A spin-6 Bose gas with collision energies 3, 2, 0, 3, 3, 4, 2: bounds for all particle numbers

N bosons of spin f = 6 share one spatial mode, so each has 13 states. With n_F the number of pairs of total spin F = 0, 2, 4, 6, 8, 10, 12,
H = 3 n₀ + 2 n₂ + 3 n₆ + 3 n₈ + 4 n₁₀ + 2 n₁₂.
Bound the ground-state energy E_N for every N, and the energy per pair e = lim 2E_N/N².

Bounds are rounded outwards (lower ones down, upper ones up), and the certificate's constant and x_F terms down. Gaps and percentages come from the printed numbers, and pair fractions are rounded to sum to 1.

The energy per pair is linear in the fractions x_F of pairs with each F, and any condensate bounds it from above. In one Zeeman state the x_F are squared Clebsch–Gordan coefficients, and the energies are about 2 for |6⟩, 2.957 for |5⟩, 2.842 for |4⟩, 2.840 for |3⟩, 2.240 for |2⟩, 2.355 for |1⟩ and 2.440 for |0⟩. The lowest has x = (0, 0, 0, 0, 0, 0, 1). Among all superpositions of two Zeeman states, the following have the two lowest interior minima. The state √p |6⟩ + √(1 − p) |−5⟩ has at most 2 p² + (68/23) (1 − p)² + 2.6402 p(1 − p), which is at most 1.801 at p = 0.706. The state √p |6⟩ + √(1 − p) |−6⟩ has at most 2 p² + 2 (1 − p)² + 3.3055 p(1 − p), which is at most 1.827 at p = 1/2. Varying all 13 amplitudes gives e ≤ 1.756, with x ≈ (0.025, 0.152, 0.204, 0.100, 0.018, 0.011, 0.490).

For k = 1, …, 12, the rank-k multipole's square, N + 2 Σ R_k(F) n_F with the 6j symbol R_k(F) = 13{6 6 F; 6 6 k}, isn't negative. So G_k = Σ R_k(F) x_F ≥ −1/(N − 1), which tends to 0. Minimizing over the x_F under such conditions bounds e from below. Start from e ≥ 0 at x₄ = 1, and each time impose the violated one that gains most. Only the closest runners-up are named, and bounds come from the unrounded minima.
1. G₁ = (−42 x₀ − 39 x₂ − 32 x₄ − 21 x₆ − 6 x₈ + 13 x₁₀ + 36 x₁₂)/42 is −16/21 there. Imposing G₁ ≥ 0 gives e ≥ 0.941, at x₄ = 9/17 and x₁₂ = 8/17. In its place, G₉ (which was −0.35) would give 0.827, G₄ (which was −0.37) would give 0.805 and G₆ (which was −0.27) would give 0.632.
2. G₉ = (−9044 x₀ + 4522 x₂ − 3192 x₄ + 1505 x₆ + 2762 x₈ + 349 x₁₀ + 4 x₁₂)/9044 is −0.187 there. Imposing G₉ ≥ 0 gives e ≥ 1.404, at x₂ ≈ 0.210, x₄ ≈ 0.298 and x₁₂ ≈ 0.492. In its place, G₆ (which was −0.13) would give 1.256, G₄ (which was −0.096) would give 1.160 and G₇ (which was −0.030) would give 1.097.
3. G₆ = (14212 x₀ − 1938 x₂ − 3800 x₄ + 5253 x₆ − 4710 x₈ + 5797 x₁₀ + 484 x₁₂)/14212 is −0.092 there. Imposing G₆ ≥ 0 gives e ≥ 1.681, at x₂ ≈ 0.1155, x₄ ≈ 0.2498, x₆ ≈ 0.1816 and x₁₂ ≈ 0.4531. In its place, G₁₀ (which was −0.085) would give 1.619.
4. G₈ = (49742 x₀ − 23902 x₂ + 17461 x₄ − 16485 x₆ + 18657 x₈ + 6193 x₁₀ + 121 x₁₂)/49742 is −0.0269 there. Imposing G₈ ≥ 0 gives e ≥ 1.706, at x₀ ≈ 0.053, x₂ ≈ 0.228, x₄ ≈ 0.190, x₆ ≈ 0.033 and x₁₂ ≈ 0.496. In its place, G₄ (which was −0.0040) would give 1.682.
5. G₁₀ = (624036 x₀ − 222870 x₂ − 20976 x₄ + 254541 x₆ + 77694 x₈ + 4981 x₁₀ + 36 x₁₂)/624036 is −0.021 there. Imposing G₁₀ ≥ 0 gives e ≥ 1.722, at x₀ ≈ 0.038, x₂ ≈ 0.185, x₄ ≈ 0.205, x₆ ≈ 0.082, x₈ ≈ 0.013 and x₁₂ ≈ 0.477.
All 12 now hold. As Σ x_F = 1,
3 x₀ + 2 x₂ + 3 x₆ + 3 x₈ + 4 x₁₀ + 2 x₁₂ ≥ 1.7225 + 0.2004 G₁ + 4.384 G₉ + 2.887 G₆ + 2.208 G₈ + 0.7669 G₁₀ + 0.5876 x₁₀,
so for every N, 1.7225 N(N − 1) − 10.4463 N ≤ 2E_N ≤ 1.756 N(N − 1). This certificate is rounded.

Unrounded, the best condensate has, for k ≤ 8, G₁ ≈ 0.049, G₂ ≈ 0.50, G₃ ≈ 0.13, G₄ ≈ 0.087, G₅ ≈ 0.077, G₆ ≈ 0.0023, G₇ ≈ 0.015, G₈ ≈ 0.00018. With its energy rounded up to 1.756, the excess of 0.0335 over 1.7225 comes from the certificate's terms (multiplier times value in the unrounded state), led by 0.2004·0.0487 for G₁ (29%), 2.887·0.00228 for G₆ (20%), 0.5876·0.0108 for x₁₀ (19%), 0.7669·0.00727 for G₁₀ (17%) and 4.384·0.00104 for G₉ (14%).

Any q of the bosons have at least the q-particle ground energy, so that energy per pair also bounds e. It can be taken for the plain H, or after subtracting the best multiples of the G_k.
q | levels | e ≥, plain | e ≥, with G_k | gap | time
2 | 7 | 0.000 | 1.722 | 4.0% | 2 ms
3 | 25 | 1.080 | 1.722 | 4.0% | 0.3 s
4 | 86 | 1.329 | 1.722 | 4.0% | 0.7 s
6 | 676 | 1.510 | 1.722 | 4.0% | 3 s
Gaps are shares of 237/91 − 1.756, the gain over the mean pair energy. So 1.722 ≤ e ≤ 1.756. With the energy capped at that upper bound, the linear program proves that the optimal condensate has 0.006 ≤ x₀ ≤ 0.051 and a spin per boson, √(42 G₁), of at most 2.65.

At finite N, the bounds on E_N are:
N | ≥ (same certificate) | ≥ (linear program at this N) | ≤ (diagonalization) | ≤ (condensate)
4 | −10.6 | 3.1 | 8.0 | 10.6
5 | −8.9 | 6.3 | 14.6 | 17.6
6 | −5.6 | 11.5 | 22.7 | 26.4
8 | 6.4 | 26.6 | 44.6 | 49.2
9 | 15.0 | 37.0 | 58.2 | 63.3